Bounding the singlet–triplet gap

Example 1: thionitrous acid with its H–S–N–O dihedral at 120°, in 6-31G

Thionitrous acid (HNOS, SMILES SN=O), turned about its S–N bond so that the dihedral H–S–N–O is 120° (from 180°). Its nuclei are fixed at these points, in Å:
S −0.087 −0.171 0.952
N −0.176 0.452 −0.604
O 0.245 −0.162 −1.544
H 0.655 0.873 1.345
We keep 18 electrons in 26 localized RHF/6-31G orbitals, and freeze 14 core electrons. Filled in Hartree–Fock: 1 = sp(S), 2 = p(S), 3 = σ(S–N), 4 = σ(S–H), 5 = sp(N), 6 = σ(N–O), 7 = π(N–O), 8 = sp(O), 9 = p(O). Empty: 10 = σ*(S–N), 11 = σ*(S–H), 12 = σ*(N–O), 13 = π*(N–O). Outer (empty, and beyond the valence shells): 14–17 = s, px, py, pz on S; 18–21 = s, px, py, pz on N; 22–25 = s, px, py, pz on O; 26 = s on H.

H is the Hamiltonian in these orbitals, defined by its integrals rounded to doubles, and E(singlet) and E(triplet) are its lowest energies at those spins, in this finite basis and not the continuum. Energies are in millihartree, measured from the Hartree–Fock energy, rounded to −527.15127 hartree. Hartree–Fock means the solution that our iterations reach, which need not be the lowest. Bounds are proved, rounding errors included, and other numbers are only computed. The bounds on each energy are rounded outwards, and their sums and differences come from the printed numbers. A solve can stop short of its optimum, usually by under 0.1 millihartree, so two solves of the same program can differ slightly. We want D = E(triplet) − E(singlet).

On the diagonal of the Fock matrix, the highest occupied orbitals are p(S) at −437, p(O) at −586 and π(N–O) at −619, and the lowest empty ones are π*(N–O) at 103, σ*(S–N) at 252 and σ*(S–H) at 310. For E(triplet), the part of Hartree–Fock below is played by a low determinant that we get from it by removing 7↓ and adding 13↑.

A lower bound L comes from a semidefinite program that writes H − L as a sum of squares, plus terms that vanish at this electron number and spin. The P, Q and G conditions supply the squares O†O in which O is a sum of terms a_p a_q (P), of terms a†_p a†_q (Q), or of terms a†_p a_q and a constant (G). The T2′ condition supplies (C + u)†(C + u) + (C + v)(C + v)†, whose three-body parts cancel. Here C is a sum of cubic terms a†_p a_q a_r, and u and v are sums of single annihilators. For a singlet we use the doublet part of T2′, in which C has spin ½, and otherwise its terms that change S_z by ½, in the state with S_z = S. The dual program minimizes the energy over one- and two-electron density matrices that give the vanishing terms a zero mean and no allowed square a negative one. No real state need have these relaxed density matrices. A square's mean is a quadratic form in its coefficients, so each condition says that this form's matrix has no negative eigenvalue. To write it, we normal-order the terms with respect to Hartree–Fock, and count distinct products of spin-orbital operators as orthonormal.

Upper bounds come from selected-CI trial states. For each energy we try two or more choices of orbitals and starting point, suggested by a rough solve with T2′ in full, and keep the most promising.

Errors don't cancel when we bound each energy separately: a lower bound on D needs lower bounds on the energies that it adds and upper bounds on those that it subtracts. We first compute a series of bounds on each energy, from cheap to costly. To see which of them matter for D, we then start from the cheapest and bring in the others one at a time. Each step goes where the slack is, as judged from the bounds already in use. We estimate each energy as its trial state's plus the second-order perturbation correction, and a bound's slack as its distance from that estimate. If a lower bound passes the estimate, we measure the slack from that bound instead. Where a second-order correction has too many terms to sum, we estimate it from a random sample of them. Until the sign of D is proved, we aim to prove the sign of its present estimate. A lower bound is raised by allowing T2′ on more index triples pqr, with any u and v. Occupied means filled or half filled in Hartree–Fock, and outer orbitals are the empty ones beyond the valence shells. We give the lowest eigenvalue of that T2′ matrix at the previous lower bound's relaxed density matrices, in thousandths. A negative eigenvalue is a violation, and any above −0.05 is shown as 0.

We start with the smallest trial states, and the lower bounds from P, Q and G alone:
energy | determinants | in | upper bound | correction | estimate | lower bound
E(singlet) | 997 | localized orbitals | −241.80 | −78.52 | −320.32 | −424.31
E(triplet) | 2,000 | localized orbitals | −196.60 | −89.55 | −286.15 | −382.38
So D ≥ −382.38 + 241.80 = −140.58 and D ≤ −196.60 + 424.31 = 227.71, and we estimate D ≈ 34.17.

Step 1, aiming to prove D > 0. The slack that we can reduce is 78.52 above E(singlet) and 96.23 below E(triplet).
We take the next lower bound on E(triplet), which allows T2′ on the 2600 triples with q and r occupied, where the lowest eigenvalue is −43.4. Then E(triplet) ≥ −348.90, which gains 33.48.
So D ≥ −348.90 + 241.80 = −107.10.

Step 2, aiming to prove D > 0. The slack that we can reduce is 78.52 above E(singlet) and 62.75 below E(triplet).
We take the next trial state for E(singlet), of about 5,000 determinants. Then E(singlet) ≤ −284.21, which gains 42.41, and the correction of −33.45 makes the estimate −317.66.
So D ≥ −348.90 + 284.21 = −64.69.

Step 3, aiming to prove D > 0. The slack that we can reduce is 33.45 above E(singlet) and 62.75 below E(triplet).
We take the next lower bound on E(triplet), which allows T2′ on the 13480 triples with at least one index occupied, where the lowest eigenvalue is −33.2. Then E(triplet) ≥ −299.11, which gains 49.79.
So D ≥ −299.11 + 284.21 = −14.90.

Step 4, aiming to prove D > 0. The slack that we can reduce is 33.45 above E(singlet) and 12.96 below E(triplet).
We take the next trial state for E(singlet), of about 50,000 determinants. Then E(singlet) ≤ −306.58, which gains 22.37, and the correction of −15.58 makes the estimate −322.16.
So D ≥ −299.11 + 306.58 = 7.47.

That proves that the singlet lies below the triplet. We go on to narrow the interval.

Step 5. The slack that we can reduce is 102.15 below E(singlet), 15.58 above E(singlet), 12.96 below E(triplet) and 89.55 above E(triplet).
We take the next lower bound on E(singlet), which allows T2′ on the 2106 triples with q and r occupied, where the lowest eigenvalue is −27.2. Then E(singlet) ≥ −398.81, which gains 25.50.
So D ≤ −196.60 + 398.81 = 202.21.

Step 6. The slack that we can reduce is 76.65 below E(singlet), 15.58 above E(singlet), 12.96 below E(triplet) and 89.55 above E(triplet).
We take the next trial state for E(triplet), of about 20,000 determinants. Then E(triplet) ≤ −256.54, which gains 59.94, and the correction of −32.29 makes the estimate −288.83.
So D ≤ −256.54 + 398.81 = 142.27.

Step 7. The slack that we can reduce is 76.65 below E(singlet), 15.58 above E(singlet), 10.28 below E(triplet) and 32.29 above E(triplet).
We take the next lower bound on E(singlet), which allows T2′ on the 12663 triples with at least one index occupied, where the lowest eigenvalue is −35.2. Then E(singlet) ≥ −332.52, which gains 66.29.
So D ≤ −256.54 + 332.52 = 75.98.

Step 8. The slack that we can reduce is 10.36 below E(singlet), 15.58 above E(singlet), 10.28 below E(triplet) and 32.29 above E(triplet).
We take the next trial state for E(triplet), of about 100,000 determinants. Then E(triplet) ≤ −274.80, which gains 18.26, and the correction of −19.37 makes the estimate −294.17.
So D ≤ −274.80 + 332.52 = 57.72.

Step 9. The slack that we can reduce is 10.36 below E(singlet), 15.58 above E(singlet), 4.94 below E(triplet) and 19.37 above E(triplet).
We take the next trial state for E(triplet), of about 500,000 determinants. Then E(triplet) ≤ −284.12, which gains 9.32, and the correction of −14.01 makes the estimate −298.13.
So D ≤ −284.12 + 332.52 = 48.40.

Step 10. The slack that we can reduce is 10.36 below E(singlet), 15.58 above E(singlet), 0.98 below E(triplet) and 14.01 above E(triplet).
We take the next trial state for E(singlet), of about 1 million determinants. Then E(singlet) ≤ −318.55, which gains 11.97, and the correction of −5.25 makes the estimate −323.80.
So D ≥ −299.11 + 318.55 = 19.44.

Step 11. The slack that we can reduce is 8.72 below E(singlet), 5.25 above E(singlet), 0.98 below E(triplet) and 14.01 above E(triplet).
We take the next trial state for E(triplet), of about 1.6 million determinants. Then E(triplet) ≤ −288.39, which gains 4.27, and the correction of −5.70 makes the estimate −294.09.
So D ≤ −288.39 + 332.52 = 44.13.

Step 12. The slack that we can reduce is 8.72 below E(singlet), 5.25 above E(singlet) and 5.02 below E(triplet).
We take the next lower bound on E(singlet), which allows T2′ on all 17576 triples, where the lowest eigenvalue is −3.0. Then E(singlet) ≥ −327.55, which gains 4.97.
So D ≤ −288.39 + 327.55 = 39.16.

Step 13. The slack that we can reduce is 5.25 above E(singlet) and 5.02 below E(triplet).
We take the next trial state for E(singlet), of about 1.9 million determinants. Then E(singlet) ≤ −320.04, which gains 1.49, and the correction of −3.68 makes the estimate −323.72.
So D ≥ −299.11 + 320.04 = 20.93.

Step 14. The slack that we can reduce is 5.02 below E(triplet).
We take the next lower bound on E(triplet), which allows T2′ on all 17576 triples, where the lowest eigenvalue is −1.4. Then E(triplet) ≥ −297.26, which gains 1.85.
So D ≥ −297.26 + 320.04 = 22.78.

In the end 22.78 ≤ D ≤ 39.16, which is about 0.62 to 1.07 eV. The estimated slack that remains is 7.00 in the lower bounds and 9.38 in the upper bounds.

From the best trial state for E(singlet) to that for E(triplet), the occupations that change most are π*(N–O) by +0.88, p(O) by −0.46, sp(N) by −0.36 and σ(S–N) by −0.10.

Example 2: carbodiimide with its C–N3 bond stretched to 2.00 Å, in 6-31G

The definitions and methods carry over from above, with every symbol now referring to this example.

Carbodiimide (CH₂N₂, SMILES N=C=N, with its heavy atoms numbered from the left), with its C–N3 bond stretched from 1.20 to 2.00 Å. Its nuclei are fixed at these points, in Å:
N1 −0.077 −0.097 1.476
C 0.105 −0.037 0.287
N3 −0.113 0.141 −1.693
H4 0.437 0.344 2.21
H5 0.264 −0.434 −2.417
We keep 16 electrons in 28 localized RHF/6-31G orbitals, and freeze 6 core electrons. Filled in Hartree–Fock: 1 = σ(N1–C), 2 = sp(N1) − p(C), 3 = π(N1–C), 4 = σ(N1–H4), 5 = σ(C–N3), 6 = sp(N3), 7 = p(N3), 8 = σ(N3–H5). Empty: 9 = σ*(N1–C), 10 = π*(N1–C), 11 = π*′(N1–C), 12 = σ*(N1–H4), 13 = σ*(C–N3), 14 = σ*(N3–H5). Outer (empty, and beyond the valence shells): 15–18 = s, px, py, pz on N1; 19–22 = s, px, py, pz on C; 23–26 = s, px, py, pz on N3; 27 = s on H4; 28 = s on H5.

Energies are in millihartree, measured from the Hartree–Fock energy, rounded to −147.62979 hartree. We want D = E(triplet) − E(singlet).

On the diagonal of the Fock matrix, the highest occupied orbitals are p(N3) at −385, π(N1–C) at −527 and sp(N1) − p(C) at −577, and the lowest empty ones are σ*(C–N3) at 200, π*(N1–C) at 210 and π*′(N1–C) at 218. For E(triplet), the part of Hartree–Fock below is played by a low determinant that we get from it by removing 7↓ and adding 13↑.

We start with the smallest trial states, and the lower bounds from P, Q and G alone:
energy | determinants | in | upper bound | correction | estimate | lower bound
E(singlet) | 2,000 | localized orbitals | −269.53 | −50.00 | −319.53 | −457.06
E(triplet) | 987 | localized orbitals | −239.27 | −94.61 | −333.88 | −436.54
So D ≥ −436.54 + 269.53 = −167.01 and D ≤ −239.27 + 457.06 = 217.79, and we estimate D ≈ −14.35.

Step 1, aiming to prove D < 0. The slack that we can reduce is 137.53 below E(singlet) and 94.61 above E(triplet).
We take the next lower bound on E(singlet), which allows T2′ on the 1792 triples with q and r occupied, where the lowest eigenvalue is −32.9. Then E(singlet) ≥ −438.81, which gains 18.25.
So D ≤ −239.27 + 438.81 = 199.54.

Step 2, aiming to prove D < 0. The slack that we can reduce is 119.28 below E(singlet) and 94.61 above E(triplet).
We take the next lower bound on E(singlet), which allows T2′ on the 10752 triples with q or r occupied, where the lowest eigenvalue is −40.3. Then E(singlet) ≥ −372.24, which gains 66.57.
So D ≤ −239.27 + 372.24 = 132.97.

Step 3, aiming to prove D < 0. The slack that we can reduce is 52.71 below E(singlet) and 94.61 above E(triplet).
We take the next trial state for E(triplet), of about 9,900 determinants. Then E(triplet) ≤ −300.28, which gains 61.01, and the correction of −46.47 makes the estimate −346.75.
So D ≤ −300.28 + 372.24 = 71.96.

Step 4, aiming to prove D < 0. The slack that we can reduce is 52.71 below E(singlet) and 46.47 above E(triplet).
We take the next lower bound on E(singlet), which allows T2′ on all 21952 triples, where the lowest eigenvalue is −14.4. Then E(singlet) ≥ −347.57, which gains 24.67.
So D ≤ −300.28 + 347.57 = 47.29.

Step 5, aiming to prove D < 0. The slack that we can reduce is 46.47 above E(triplet).
We take the next trial state for E(triplet), of about 99,000 determinants. Then E(triplet) ≤ −323.62, which gains 23.34, and the correction of −19.25 makes the estimate −342.87.
So D ≤ −323.62 + 347.57 = 23.95.

Step 6, aiming to prove D < 0. The slack that we can reduce is 19.25 above E(triplet).
We take the next trial state for E(triplet), of about 490,000 determinants. Then E(triplet) ≤ −332.19, which gains 8.57, and the correction of −7.70 makes the estimate −339.89.
So D ≤ −332.19 + 347.57 = 15.38.

Step 7, aiming to prove D < 0. The slack that we can reduce is 7.70 above E(triplet).
We take the next trial state for E(triplet), of about 1.9 million determinants. Then E(triplet) ≤ −336.71, which gains 4.52, and the correction of −4.20 makes the estimate −340.91.
So D ≤ −336.71 + 347.57 = 10.86.

We have no more bounds that could help to prove D < 0. We narrow the interval from its other side.

Step 8. The slack that we can reduce is 50.00 above E(singlet) and 95.63 below E(triplet).
We take the next lower bound on E(triplet), which allows T2′ on the 2268 triples with q and r occupied, where the lowest eigenvalue is −35.4. Then E(triplet) ≥ −410.30, which gains 26.24.
So D ≥ −410.30 + 269.53 = −140.77.

Step 9. The slack that we can reduce is 50.00 above E(singlet) and 69.39 below E(triplet).
We take the next lower bound on E(triplet), which allows T2′ on the 11844 triples with q or r occupied, where the lowest eigenvalue is −29.9. Then E(triplet) ≥ −358.91, which gains 51.39.
So D ≥ −358.91 + 269.53 = −89.38.

Step 10. The slack that we can reduce is 50.00 above E(singlet) and 18.00 below E(triplet).
We take the next trial state for E(singlet), of about 40,000 determinants. Then E(singlet) ≤ −311.61, which gains 42.08, and the correction of −22.57 makes the estimate −334.18.
So D ≥ −358.91 + 311.61 = −47.30.

Step 11. The slack that we can reduce is 22.57 above E(singlet) and 18.00 below E(triplet).
We take the next trial state for E(singlet), of about 800,000 determinants. Then E(singlet) ≤ −330.75, which gains 19.14, and the correction of −7.84 makes the estimate −338.59.
So D ≥ −358.91 + 330.75 = −28.16.

Step 12. The slack that we can reduce is 7.84 above E(singlet) and 18.00 below E(triplet).
We take the next lower bound on E(triplet), which allows T2′ on all 21952 triples, where the lowest eigenvalue is −7.6. Then E(triplet) ≥ −345.25, which gains 13.66.
So D ≥ −345.25 + 330.75 = −14.50.

Step 13. The slack that we can reduce is 7.84 above E(singlet).
We take the next trial state for E(singlet), of about 1.9 million determinants. Then E(singlet) ≤ −333.83, which gains 3.08, and the correction of −5.27 makes the estimate −339.10.
So D ≥ −345.25 + 333.83 = −11.42.

In the end −11.42 ≤ D ≤ 10.86, which is about −0.31 to 0.30 eV, and its sign stays unproved. The estimated slack that remains is 12.81 in the lower bounds and 9.47 in the upper bounds.

From the best trial state for E(singlet) to that for E(triplet), the occupations that change most are p(N3) by −0.86, σ*(C–N3) by +0.81 and σ(C–N3) by +0.08.